Confinement by zero-point motion across flat valleys

(a) A particle in four dimensions has H = −∇² + V with V = 8x²y² + 2x²z² + z²u²/2 (ħ²/2m = 1). E₀ is its lowest energy. V vanishes along every axis. Show that the spectrum is discrete all the same, and enclose E₀.
(b) As in (a), with V = 8x²y² + 2x²z² + 18z²u².

Bounds are rounded outwards (lower ones down, upper ones up), and the constant 1.018 is rounded down. Percentage gaps come from the rounded numbers as printed.

(a) Split each term 2kx²y² of V into equal halves. One borrows a share s of y's kinetic energy, with −s∂²/∂y² + kx²y² ≥ √(sk)|x|, and the other borrows likewise from x. What is left separates, and −μ∂²/∂x² + g|x| ≥ 1.018(μg²)^(1/3) by the first zero of Ai′. That operator has a discrete spectrum, so H has too.

Let x lend 1/4, y lend 9/16, z lend 1/4 and u lend 9/16 to each term that contains it. Then
  x: μ = 1 − 2(1/4) = 1/2, g = √((9/16)·4) + √((1/4)·1) = 3/2 + 1/2 = 2, μg² = 2
  y: μ = 1 − (9/16) = 7/16, g = √((1/4)·4) = 1, μg² = 7/16
  z: μ = 1 − 2(1/4) = 1/2, g = √((1/4)·1) + √((9/16)·(1/4)) = 1/2 + 3/8 = 7/8, μg² = 49/128
  u: μ = 1 − (9/16) = 7/16, g = √((1/4)·(1/4)) = 1/4, μg² = 7/256
so E₀ ≥ 1.018[2^(1/3) + (7/16)^(1/3) + (49/128)^(1/3) + (7/256)^(1/3)] > 3.10.

Upper bound. Let ψ² be Gaussian with variances (α, β, δ, ε) and mean 0, so that its kinetic energy is 1/(4α) + 1/(4β) + 1/(4δ) + 1/(4ε). Here ⟨V⟩ = 8αβ + 2αδ + δε/2. With α = 1/4, β = 1/2, δ = 1/2 and ε = 1, E₀ ≤ (1 + 1/2 + 1/2 + 1/4) + (1 + 1/4 + 1/4) = 15/4 = 3.75.

So 3.10 ≤ E₀ ≤ 3.75, a gap of 17% of the upper bound.

(b) Let x lend 1/4, y lend 9/16, z lend 1/4 and u lend 9/16 to each term that contains it. Then
  x: μ = 1 − 2(1/4) = 1/2, g = √((9/16)·4) + √((1/4)·1) = 3/2 + 1/2 = 2, μg² = 2
  y: μ = 1 − (9/16) = 7/16, g = √((1/4)·4) = 1, μg² = 7/16
  z: μ = 1 − 2(1/4) = 1/2, g = √((1/4)·1) + √((9/16)·9) = 1/2 + 9/4 = 11/4, μg² = 121/32
  u: μ = 1 − (9/16) = 7/16, g = √((1/4)·9) = 3/2, μg² = 63/64
so E₀ ≥ 1.018[2^(1/3) + (7/16)^(1/3) + (121/32)^(1/3) + (63/64)^(1/3)] > 4.65.

Upper bound. Here ⟨V⟩ = 8αβ + 2αδ + 18δε. With α = 3/8, β = 1/4, δ = 1/4 and ε = 1/4, E₀ ≤ (2/3 + 1 + 1 + 1) + (3/4 + 3/16 + 9/8) = 275/48 < 5.73.

So 4.65 ≤ E₀ ≤ 5.73, a gap of 19% of the upper bound.